Jaynes–Cummings–Hubbard model on the two-leg ladder at filling 1

Each site of the infinite two-leg ladder holds any number of photons a, and one two-level atom with lowering operator σ, so that n = a†a + σ†σ counts excitations. A site has 2 leg bonds and 1 rung bond.
H = −Σ_leg K_ij − 2 Σ_rung K_ij + Σ u_i, with K_ij = a_i†a_j + h.c. and u = −8σ†σ − 16(a†σ + σ†a).
Bound e, the lowest energy per site at mean density ⟨n⟩ = 1.

Bounds and percentage ranges are rounded outwards (lower ends down, upper ends up), and the tail's coefficients down. Gaps and other percentages come from the printed numbers.

Anderson's bound writes H as a sum of overlapping cluster Hamiltonians h, each at least its lowest level. A chemical potential handles the density: replacing u by v = u + 12n shifts e by 12. Each h conserves N = Σ n, so small N can be diagonalized (levels at or near the minimum are rounded down, to certified floors). For the tail of large N, h is bounded by a sum of one-site floors, since ±K_ij ≤ n_i + n_j, and a tangent to the lower polariton, −4 − √(16 + 256n), gives u ≥ −3249/196 − (256/49)n.
A leg bond has h = −K₁₂ + ¼(v₁ + v₂). On |σ, σ⟩, |a, σ⟩, |a, a⟩, |aσ, 0⟩, |a², 0⟩ (symmetrized) it is [2, −4√2, 0, 0, 0; −4√2, 4, −4√2, −1, 0; 0, −4√2, 6, 0, −2; 0, −1, 0, 4, −4√2; 0, 0, −2, −4√2, 6]. For N = 0…5 the lowest levels are 0, −2.531, −4.5294, −4.422, −3.992, −3.363. For whole n the floor is (34/49)n − 4.1442 ≥ 0.68n − 4.1442 on each end, so h ≥ 0.68N − 8.2884, which is at least −4.2084 from N = 6 on.
A rung bond has 2 times the h of a leg bond.
So e ≥ −12 − 4.5294 + 1/2 × (−9.0588) ≥ −21.059.

Trial states bound e from above. The best Gutzwiller product of one-site states that was found has n = 1. On-site energy −20.492 and hopping 0 give e ≤ −20.492. Products of clusters of 2 sites, holding all the rung bonds, give −20.637. A pair gas starts from n = 1 everywhere, each site in its lowest state, with energy −20.492. Exciting a bond to the normalized first-order correction to its two sites costs Δ = 14.05, with matrix element τ = 1.016 and 2.033 on leg and rung bonds. Let ψ be the square root of a distribution that excites disjoint bonds with weight y² each, y = 0.069 and 0.14. As ψ ≥ 0 and no off-diagonal element of H is positive, other hops can be dropped, and a bond that is excited with probability w adds at most w(Δ − 2τ/y). The monomer–dimer recursion gives w ≥ 0.004519 and 0.01887. With 1 and 1/2 bonds per site that adds at most −0.211, so e ≤ −20.703. Matrix-product states of bond dimension 2, 4, 8 and 12 give −20.609, −20.719, −20.731 and −20.731.

In the table, a cluster's bonds first have equal weights within a class, each with its share of its ends. Then each u, n and bond gets its own weight. The chemical potential is optimized for every entry. Sectors up to the listed N (lower for a row's smaller clusters) are certified one by one, on symmetric states, which hold the lowest level by Perron–Frobenius. A star is all the bonds at one site. An asterisk means that the tail's floor is reached, so a higher N could do better. Gaps from the reweighted bounds to −20.731 are relative to T = 0.520, the size of the hopping energy in the matrix-product state.
clusters | sites | N ≤ | states in the largest sector | e ≥ (equal) | e ≥ (reweighted) | gap | seconds
bonds | 2, 2 | 18 | 37 | −21.059 | −21.059 | 63% | 0.1
pairs of adjacent bonds of one class + rung bonds | 3, 2 | 12 | 301 | −20.981 | −20.965 | 45% | 0.6
stars | 4 | 26 | 24181 | −20.831 | −20.795* | 12% | 15
4-rings | 4 | 12 | 1186 | −20.820 | −20.820 | 17% | 0.3

For the stars, leaving the weights of n or of u unoptimized gives −20.818 or −20.831. With all weights free, also making equivalent sites agree on every P(n) up to n = 4 gives −20.790. Thus −20.790 ≤ e ≤ −20.731, and the Gutzwiller bound is too high by 45% to 58% of T.

With the hopping scaled by s, using reweighted 4-rings:
s | e ≥ | Gutzwiller e ≤
1/4 | −20.511 | −20.492
1/2 | −20.569 | −20.492
3/4 | −20.669 | −20.492
5/4 | −21.030 | −20.533
3/2 | −21.306 | −20.752
2 | −22.059 | −21.525
As e is concave in s, the true hopping energy at s = 1 is at least (−21.306 + 20.731)/0.5 = −1.15 and at most (−20.731 + 20.569)/0.5 = −0.324.